The Hartree–Fock weight in the aniline radical cation, from energy moments

The aniline radical cation, C₆H₇N⁺, is the planar ring C(NH₂)–CH–CH–CH–CH–CH, numbered 1 to 6 in that order, with N7 on C1. The ring atoms lie on a circle in the yz plane, with z pointing from its centre to C1 and numbers increasing from +z towards +y, and outside bonds are radial (120° angles within substituents). Its bonds, and their symmetric copies, are C1–C2 = 1.44, C2–C3 = 1.38, C3–C4 = 1.42, C1–N7 = 1.34, N–H = 1.01 and C–H = 1.09 Å. Ĥ is the Coulomb Hamiltonian of 7 π electrons (42 more are frozen) in 7 orbitals: π₁² π₂² π₃² π₄¹ of Hartree–Fock (ROHF) in cc-pVDZ, and the 3 virtual π combinations closest to the STO-3G space. Its rounded integrals define a finite-basis problem, not the continuum one. Energies are in mEh, with totals counted from E(ROHF) = −285.510 Eh. The spin-averaged Fock levels are π₁ −738 (40% on N7), π₂ −629 (33% on N7), π₃ −541 (26% each on C2 and C6), π₄ −357 (37% on C4), π₅ 47 (39% on C1), π₆ 56 (26% each on C3 and C5) and π₇ 257 (17% each on C3 and C5). Percentages are uncertified weights of orbitals on atoms and, below, of vectors in excitations i → a of the ROHF determinant (only the largest are listed).

ψ is the lowest of 404 ²B₁ states (in C₂v), with energy E₀. Bound w = |⟨Φ|ψ⟩|², for the ROHF determinant Φ, from its Lanczos coefficients a_k (diagonal) and b_k, which encode its energy moments, and a sharp floor under the second level. Bounds are rounded outwards. Widths are taken from the printed bounds; other table entries, intermediate steps and diagnostics use unrounded values.

As exceptions, (V/D)², the share of the variance and the share of the slack come from the printed numbers.

The second ²B₁ level (73% π₂ → π₄), rounded down, is β = 69. A verified Cholesky factorization of Ĥ − β plus a rank-one term proves that only ψ lies below it (this step needs the whole matrix, and is not timed below). So w is Φ's whole weight below 69. These are the heaviest excitations in ψ, each with the norm V and mean energy D of its part of ĤΦ, and the first-order weight (V/D)² (all uncertified):
excitation | coupling V | energy D | (V/D)² | weight in ψ
π₂ → π₅ | 72 | 546 | 0.017 | 0.014
π₃² → π₆² | 80 | 706 | 0.013 | 0.013
π₃ → π₆ | 24 | 333 | 0.0052 | 0.0095
π₂ π₃ → π₆ π₇ | 73 | 1159 | 0.0040 | 0.0074
π₂ π₃ → π₄ π₆ | 55 | 592 | 0.0086 | 0.0064

Their V² make up 40% of the variance, b₁² = 227.41². With a₁ = 0, Cantelli's inequality gives w ≥ 69²/(69² + 227.41²) ≈ 0.084. Next, a₂ = 823.56, so the Ritz values are 411.78 ∓ √(411.78² + 227.41²) = −58.62 and 882.18. As E₀ is below the first, averaging (Ĥ − 882.18)² in Φ gives w ≤ (227.41² + 882.18²)/940.80² ≈ 0.938 (Gauss). For the other side, the pivots of the Lanczos matrix minus β start from d₁ = −69, with d₂ = 823.56 − 69 + 227.41²/69 = 1504.1. Closing the chain with a* = β + b₂²/d₂ = 69 + 374.22²/1504.1 = 162.1 makes β an eigenvalue, with the levels −117.5, 69 and 1034.2 (Gauss–Radau) and the lowest eigenvector (1, −0.5166, 0.6915). No spectrum with these moments has less weight below β (Chebyshev–Markov–Stieltjes), so w ≥ 1/(1 + 0.5166² + 0.6915²) ≈ 0.573.

Repeating this for 10 steps (0.8 ms to find a_k and b_k), the lowest levels also enclose E₀ (Lehmann, Ritz). The last column uses the uncertified w = 0.8979:
k | a_k | b_k | d_k | a* | E₀ ≥ | E₀ ≤ | w ≥ | w ≤ | width/(1 − w)
1 | 0 | 227 | −69 | −680 | −749.5 | 0 | 0.084 | 1 | 9.0
2 | 824 | 374 | 1504 | 162 | −117.5 | −58.6 | 0.573 | 0.938 | 3.6
3 | 1292 | 565 | 1130 | 351 | −76.6 | −65.7 | 0.815 | 0.918 | 1.0
4 | 1349 | 743 | 997 | 622 | −70.9 | −67.3 | 0.870 | 0.911 | 0.40
5 | 1618 | 830 | 996 | 761 | −69.4 | −68.0 | 0.887 | 0.906 | 0.19
6 | 1537 | 824 | 777 | 943 | −68.99 | −68.35 | 0.8927 | 0.9027 | 0.098
7 | 1738 | 753 | 795 | 783 | −68.83 | −68.55 | 0.8952 | 0.9003 | 0.050
8 | 1863 | 874 | 1080 | 776 | −68.74 | −68.62 | 0.8968 | 0.8993 | 0.024
9 | 1805 | 977 | 1029 | 997 | −68.700 | −68.647 | 0.8975 | 0.8988 | 0.013
10 | 1878 | 974 | 881 | 1145 | −68.689 | −68.662 | 0.89779 | 0.89847 | 0.0067

At k = 3, 80% of the slack is in the lower bound, whose spectrum puts 0.12 at 69. The true second level has 0.0065, and the heaviest excited levels have 0.012 at 179 (61% π₄ → π₅), 0.0087 at 553 (13% π₃ π₄ → π₅ π₆) and 0.011 at 560 (19% π₃ π₄ → π₅ π₆), uncertified. Lowering β to 0 or −41 would leave w ≥ 0.628 or 0.212. Knowing E₀ = −68.68 would give Eckart's w ≥ 69/137.68 ≈ 0.501, and Gordon's w ≤ 1/(1 + (68.68/227.41)²) ≈ 0.917, and then [0.851, 0.906] at k = 2, [0.887, 0.902] at k = 3 and [0.8945, 0.8999] at k = 4.